Four electrons on a ring with two barriers

Four electrons (ħ = m = 1) move in the continuum on a ring of circumference 12, with −6 ≤ x ≤ 6, in the potential v(x) = 2χ[−1.5, −0.5] + 0.2χ[0.5, 1.5], where χ is 1 on its interval and 0 elsewhere. They have the softened Coulomb repulsion w(r) = 1/√(r² + 0.0625) along the chord r = (12/π)|sin(πΔx/12)|. E is the lowest singlet without flux. What does a flux Φ of half a quantum do?

Bounds, including those on w and one-electron levels, are rounded outwards (lower ones down, upper ones up). Gaps come from the printed numbers.

The lowest one-electron levels are:
Φ | orbital | free wavenumber | energy to first order in v | certified at least
0 | 1 | 0 | 0 + 0.183 | 0.038
0 | 2, 3 | ±(1/6)π | 0.137 + 0.183 ± 0.152 | 0.161, 0.322
0 | 4, 5 | ±(1/3)π | 0.548 + 0.183 ± 0.131 | 0.598, 0.806
½ | 1, 2 | ±(1/12)π | 0.034 + 0.183 ± 0.174 | 0.041, 0.150
½ | 3, 4 | ±(1/4)π | 0.308 + 0.183 ± 0.135 | 0.352, 0.537
Dropping w gives E ≥ 2 × 0.038 + 2 × 0.161 = 0.398, and w ≥ w(12/π) ≥ 0.261 for each of six pairs raises that to 1.964.

A preliminary trial state gives E ≤ 3.37. Bazley's inequality w ≥ P[P(w + c)⁻¹P]⁻¹P − c holds for any projection P and shift c > 0. If P keeps the orbital products with energy under the cutoff 3.37 + 6c, all others stay at or above 3.37, and a finite matrix gives the bound. Projected singly, the pairs in the orbitals (1,1,2,2), even or odd under exchange, would trade means for harmonic means:
pair | number | ⟨w⟩ | 1/⟨1/(w + 0.2)⟩ − 0.2
(1,1) even | 1 | 0.886 | 0.549
(1,2) odd | 3 | 0.710 − 0.361 ≈ 0.349 | 0.325
(1,2) even | 1 | 0.710 + 0.361 ≈ 1.071 | 0.672
(2,2) even | 1 | 0.826 | 0.474
First order is about 0.398 + 0.886 + 3 × 0.349 + 1.071 + 0.826 ≈ 4.228. The cutoff 4.57 keeps 343 singlets and gives 3.295. The best trial state's main configurations in the first eight orbitals have these uncertified weights.
orbitals | energy | in that matrix's lowest state | in the best trial state
(1,1,2,2) | 2 × 0.038 + 2 × 0.161 = 0.398 | 0.4537 | 0.4157
(1,2,2,3) | 0.038 + 2 × 0.161 + 0.322 = 0.682 | 0.0882 | 0.0870
(1,2,3,4) | 0.038 + 0.161 + 0.322 + 0.598 = 1.119 | 0.0595 | 0.0630
(1,1,2,4) | 2 × 0.038 + 0.161 + 0.598 = 0.835 | 0.0629 | 0.0611
(1,1,3,3) | 2 × 0.038 + 2 × 0.322 = 0.720 | 0.0496 | 0.0476
(1,2,2,5) | 0.038 + 2 × 0.161 + 0.806 = 1.166 | 0.0319 | 0.0346
(1,1,2,3) | 2 × 0.038 + 0.161 + 0.322 = 0.559 | 0.0320 | 0.0320
all others | – | 0.2222 | 0.2590

Rayleigh–Ritz gives upper bounds, and gaps are relative to w's effect, 2.93.
c | cutoff | states | lower | upper | gap | time
0.2 | 4.57 | 343 | 3.295 | 3.327 | 1.1% | 0.13 s
0.7 | 7.57 | 1023 | 3.309 | 3.323 | 0.48% | 0.54 s
At the fixed cutoff 4.57, c = 0.01 gives 3.290, c = 0.1 gives 3.292, c = 0.2 gives 3.295 and c = 0.22 gives only the omitted states' 4.57 − 6 × 0.22 = 3.25. Altogether 3.309 ≤ E ≤ 3.323.

The same method encloses the other states.
state | bound without w | main orbitals and weight | lower | upper | minus E
lowest triplet at Φ = 0 | 0.559 | (1,1,2,3), 55% | 3.314 | 3.327 | [−0.009, 0.018]
lowest quintet at Φ = 0 | 1.119 | (1,2,3,4), 94% | 3.4489 | 3.4509 | [0.1259, 0.1419]
lowest singlet at Φ = ½ | 0.382 | (1,1,2,2), 47% | 3.276 | 3.291 | [−0.047, −0.018]
lowest triplet at Φ = ½ | 0.584 | (1,1,2,3), 52% | 3.344 | 3.357 | [0.021, 0.048]
lowest quintet at Φ = ½ | 1.080 | (1,2,3,4), 95% | 3.4134 | 3.4155 | [0.0904, 0.1065]
The flux lowers the ground state by between 0.018 and 0.047. The ground state is a singlet or triplet at Φ = 0 and a singlet at Φ = ½.

Other repulsions give:
w | ground state at Φ = 0 | at Φ = ½ | shift
0.1/√(r² + 0.0625) | singlet [0.7645, 0.7694] | singlet [0.7423, 0.7472] | [−0.0271, −0.0173]
0.25/√(r² + 0.0625) | singlet [1.260, 1.275] | singlet [1.232, 1.247] | [−0.043, −0.013]
0.5/√(r² + 0.0625) | singlet [2.001, 2.022] | singlet [1.969, 1.989] | [−0.053, −0.012]
1.5/√(r² + 0.0625) | triplet or singlet [4.488, 4.505] | singlet [4.470, 4.484] | [−0.035, −0.004]